The zero-point energy of springs on an infinite ladder with crossed diagonals

Each site has a position x and a momentum p = −i∂/∂x. H is the sum of h over all shifts of the site numbers by multiples of 2. Enclose the ground-state energy per cell, e₀, for
  (a) 2h = p₁² + p₂² + 4x₁² + 4x₂² + (x₁ − x₂)² + (x₁ − x₃)² + (x₁ − x₄)² + (x₂ − x₃)² + (x₂ − x₄)²
  (b) 2h = p₁² + p₂² + 3x₁² + 3x₂² + 4(x₁ − x₂)² + 4(x₁ − x₃)² + 2(x₁ − x₄)² + 2(x₂ − x₃)² + 4(x₂ − x₄)²
  (c) 2h = p₁² + p₂² + 2x₁² + x₂² + 2(x₁ − x₂)² + 4(x₁ − x₃)² + 2(x₁ − x₄)² + 4(x₂ − x₃)² + (x₂ − x₄)²

Bounds are rounded outwards (lower ones down, upper ones up), and the rounded matrix W has its diagonal lowered where the proof needs it. Percentages come from the rounded numbers as printed.

(a) The potential is xᵀKx/2, with K = {K₁₁ = 9, K₁₂ = −1, K₁₃ = −1, K₁₄ = −1, K₂₂ = 9, K₂₃ = −1, K₂₄ = −1}, symmetric and periodic, with traces taken per cell. Dropping the springs gives e₀ ≥ 2, and a product of Gaussians gives e₀ ≤ ½Σ√Kᵢᵢ = 3. The exact answer is ½ tr √K, so let W be a rounded, symmetric √K. With A = ∇ + Wx and R = K − W², 2H = A†·A + ΣWᵢᵢ + xᵀRx. If R is diagonally dominant then R ⪰ 0, and ½ tr W is a lower bound. The energy of the state exp(−xᵀWx/2) exceeds that by ¼ tr(RW⁻¹), which is at most (tr R)/(4w) if W ⪰ w > 0.

Take W = {W₁₁ = 2.8, W₁₂ = −0.2, W₁₃ = −0.2, W₁₄ = −0.2, W₂₂ = 2.8, W₂₃ = −0.2, W₂₄ = −0.2}.
Then R = {R₁₁ = 0.96, R₁₂ = −0.04, R₁₃ = 0.04, R₁₄ = 0.04, R₁₅ = −0.08, R₁₆ = −0.08, R₂₂ = 0.96, R₂₃ = 0.04, R₂₄ = 0.04, R₂₅ = −0.08, R₂₆ = −0.08}, whose diagonal dominates by 0.44, 0.44. So e₀ ≥ 2.8. Gershgorin's discs give w = 1.8, and e₀ ≤ 2.8 + 1.92/(4·1.8) = 46/15 ≤ 3.0667, which does not improve on the earlier upper bound.

Take W = {W₁₁ = 2.85, W₁₂ = −0.2, W₁₃ = −0.2, W₁₄ = −0.2, W₂₂ = 2.85, W₂₃ = −0.2, W₂₄ = −0.2}.
Then R = {R₁₁ = 0.6775, R₁₂ = −0.02, R₁₃ = 0.06, R₁₄ = 0.06, R₁₅ = −0.08, R₁₆ = −0.08, R₂₂ = 0.6775, R₂₃ = 0.06, R₂₄ = 0.06, R₂₅ = −0.08, R₂₆ = −0.08}, whose diagonal dominates by 0.0975, 0.0975. So e₀ ≥ 2.85. Gershgorin's discs give w = 1.85, and e₀ ≤ 2.85 + 1.355/(4·1.85) = 4489/1480 ≤ 3.0332, which does not improve on the earlier upper bound.

Hence 2.85 ≤ e₀ ≤ 3, a gap of 15% of the upper bound on what the springs add (3 − 2 = 1). Numerically (uncertified) e₀ ≈ 2.9718, so the lower bound has 81% of the slack.

(b) Now K = {K₁₁ = 19, K₁₂ = −4, K₁₃ = −4, K₁₄ = −2, K₂₂ = 19, K₂₃ = −2, K₂₄ = −4}. Without springs, e₀ ≥ √3 ≥ 1.7320, and a product of Gaussians gives e₀ ≤ ½Σ√Kᵢᵢ = √19 ≤ 4.3589.

Keeping only the diagonal and the bonds, take W = {W₁₁ = 3.8, W₁₂ = −0.6, W₁₃ = −0.5, W₁₄ = −0.3, W₂₂ = 3.8, W₂₃ = −0.3, W₂₄ = −0.5}.
Then R = {R₁₁ = 3.52, R₁₂ = −0.04, R₁₃ = −0.56, R₁₄ = −0.32, R₁₅ = −0.34, R₁₆ = −0.3, R₂₂ = 3.52, R₂₃ = −0.32, R₂₄ = −0.56, R₂₅ = −0.3, R₂₆ = −0.34}, whose diagonal dominates by 0.44, 0.44. So e₀ ≥ 3.8. Gershgorin's discs give w = 1.6, and e₀ ≤ 3.8 + 7.04/(4·1.6) = 4.9, which does not improve on the earlier upper bound.

Take W = {W₁₁ = 4, W₁₂ = −0.55, W₁₃ = −0.5, W₁₄ = −0.3, W₁₅ = −0.05, W₁₆ = −0.05, W₂₂ = 4, W₂₃ = −0.3, W₂₄ = −0.5, W₂₅ = −0.05, W₂₆ = −0.05}.
Then R = {R₁₁ = 2.0075, R₁₂ = −0.21, R₁₃ = −0.41, R₁₄ = −0.23, R₁₅ = 0.005, R₁₆ = 0.045, R₁₇ = −0.08, R₁₈ = −0.08, R₁₉ = −0.005, R₁,₁₀ = −0.005, R₂₂ = 2.0075, R₂₃ = −0.23, R₂₄ = −0.41, R₂₅ = 0.045, R₂₆ = 0.005, R₂₇ = −0.08, R₂₈ = −0.08, R₂₉ = −0.005, R₂,₁₀ = −0.005}, whose diagonal dominates by 0.0775, 0.0775. So e₀ ≥ 4. Gershgorin's discs give w = 1.65, and e₀ ≤ 4 + 4.015/(4·1.65) = 553/120 ≤ 4.6084, which does not improve on the earlier upper bound.

Hence 4 ≤ e₀ ≤ 4.3589, a gap of 14% of the upper bound on what the springs add (4.3589 − 1.732 = 2.6269). Numerically e₀ ≈ 4.2355, so the lower bound has 66% of the slack.

(c) Now K = {K₁₁ = 18, K₁₂ = −2, K₁₃ = −4, K₁₄ = −2, K₂₂ = 11, K₂₃ = −4, K₂₄ = −1}. Without springs, e₀ ≥ 1/2 + √2/2 ≥ 1.2071, and a product of Gaussians gives e₀ ≤ ½Σ√Kᵢᵢ = 3√2/2 + √11/2 ≤ 3.7797.

Keeping only the diagonal and the bonds, take W = {W₁₁ = 3.6, W₁₂ = −0.4, W₁₃ = −0.5, W₁₄ = −0.3, W₂₂ = 2.8, W₂₃ = −0.6, W₂₄ = −0.2}.
Then R = {R₁₁ = 3.93, R₁₂ = −0.07, R₁₃ = −0.76, R₁₄ = −0.36, R₁₅ = −0.43, R₁₆ = −0.21, R₂₂ = 2.47, R₂₃ = −0.44, R₂₄ = −0.24, R₂₅ = −0.42, R₂₆ = −0.22}, whose diagonal dominates by 0.05, 0.05. So e₀ ≥ 3.2. Gershgorin's discs give w = 1.1, and e₀ ≤ 3.2 + 6.4/(4·1.1) = 256/55 ≤ 4.6546, which does not improve on the earlier upper bound.

Take W = {W₁₁ = 3.85, W₁₂ = −0.35, W₁₃ = −0.55, W₁₄ = −0.35, W₁₅ = −0.05, W₁₆ = −0.05, W₂₂ = 2.95, W₂₃ = −0.6, W₂₄ = −0.2, W₂₅ = −0.05, W₂₆ = −0.05}.
Then R = {R₁₁ = 1.9575, R₁₂ = −0.3425, R₁₃ = −0.2, R₁₄ = 0.02, R₁₅ = −0.1625, R₁₆ = 0.0425, R₁₇ = −0.1025, R₁₈ = −0.0725, R₁₉ = −0.005, R₁,₁₀ = −0.005, R₂₂ = 1.6025, R₂₃ = −0.255, R₂₄ = −0.22, R₂₅ = −0.145, R₂₆ = 0.01, R₂₇ = −0.0975, R₂₈ = −0.0675, R₂₉ = −0.005, R₂,₁₀ = −0.005}, whose diagonal dominates by 0.0325, 0.0125. So e₀ ≥ 3.4. Gershgorin's discs give w = 1.05, and e₀ ≤ 3.4 + 3.56/(4·1.05) = 446/105 ≤ 4.2477, which does not improve on the earlier upper bound.

Hence 3.4 ≤ e₀ ≤ 3.7797, a gap of 15% of the upper bound on what the springs add (3.7797 − 1.2071 = 2.5726). Numerically e₀ ≈ 3.6503, so the lower bound has 66% of the slack.